A ring of 22 squares around 1/2 of a flux quantum

· A B · · ·
· C D E F ·
· G H I J ·
K L ○ M N O
P Q R S T U
· V · · · ·

A flux f = 1/2 threads the hole ○, and the lettered unit squares are field-free, with Neumann walls. Bound the lowest eigenvalue λ₁ of the continuum magnetic Laplacian.

Bounds, including those on the difference between two levels, are rounded outwards (lower ones down, upper ones up). Gaps and that difference come from the printed bounds.

For an upper bound, let ψ have constant modulus, and let its phase change only across the strips from the hole to the outside: R of length 1; KL of length 2; BDH and MNO of length 3. They add like resistors, to Σ1/length = 13/6, so λ₁ ≤ π²/(22×13/6) ≤ 0.208.

From below, split ψ into its means on the squares and a remainder, which costs at least π². That gives 1/λ₁ ≤ 1/a + 1/π², where a is the lowest level of the squares' graph Laplacian, with the phase π on QR. Less 0.0506, that matrix has these Gaussian pivots:

square | neighbours | diagonal | pivot
A | B C | 1.9494 | 1.949
B | A D | 1.9494 | 1.436
C | A D G | 2.9494 | 2.253
D | B C E H | 3.9494 | 2.436
E | D F I | 2.9494 | 2.539
F | E J | 1.9494 | 1.556
G | C H L | 2.9494 | 2.326
H | D G I | 2.9494 | 1.732
I | E H J M | 3.9494 | 2.517
J | F I N | 2.9494 | 1.561
K | L P | 1.9494 | 1.949
L | G K Q | 2.9494 | 1.677
M | I N S | 2.9494 | 2.314
N | J M O T | 3.9494 | 2.458
O | N U | 1.9494 | 1.543
P | K Q | 1.9494 | 1.269
Q | L P R V | 3.9494 | 1.927
R | Q S | 1.9494 | 1.430
S | M R T | 2.9494 | 1.757
T | N S U | 2.9494 | 1.486
U | O T | 1.9494 | 0.0045
V | Q | 0.9494 | 0.029

All 22 are positive, so a > 0.0506 and λ₁ ≥ 0.0503. On Crouzeix–Raviart triangles of diameter h:

h | edges | Liu's bound | linear Ritz | gap/Ritz | time
1 | 146 | 0.0547 | 0.0709 | 23% | 30 ms
1/2 | 556 | 0.0591 | 0.0657 | 10% | 60 ms
1/4 | 2168 | 0.0609 | 0.0636 | 4.2% | 0.1 s
1/8 | 8560 | 0.0617 | 0.0628 | 1.8% | 0.5 s

Given Liu's bound on a higher level, Lehmann–Goerisch with quartic elements encloses two.

f | graph bound | given | λ₁ | λ₂ | strips' bound
1/10 | 0.00285 | λ₃ ≥ 0.317 | 0.003582 to 0.003583 | 0.2382 to 0.2383 | 3π²/3575 ≤ 0.00829
1/5 | 0.0111 | λ₃ ≥ 0.341 | 0.01407 to 0.01408 | 0.2040 to 0.2041 | 12π²/3575 ≤ 0.0332
3/10 | 0.0244 | λ₃ ≥ 0.362 | 0.03053 to 0.03055 | 0.1685 to 0.1687 | 27π²/3575 ≤ 0.0746
2/5 | 0.0404 | λ₃ ≥ 0.375 | 0.05026 to 0.05027 | 0.1369 to 0.1370 | 48π²/3575 ≤ 0.133
9/20 | 0.0473 | λ₃ ≥ 0.378 | 0.05866 to 0.05867 | 0.1254 to 0.1255 | 243π²/14300 ≤ 0.168
1/2 | 0.0503 | λ₃ ≥ 0.379 | 0.06225 to 0.06226 | 0.1208 to 0.1209 | 3π²/143 ≤ 0.208

At f = 1/2 they avoid crossing by 0.0585 to 0.0587, and the lower quartic state has these probabilities, in percent and uncertified:

  · 7.1 7.3   ·   ·   ·
  · 6.1 6.6 7.0 7.3   ·
  · 4.0 5.4 6.3 6.8   ·
1.0 1.3   ○ 4.9 6.0 6.6
0.5 0.2 0.6 3.2 5.3 6.4
  · 0.1   ·   ·   ·   ·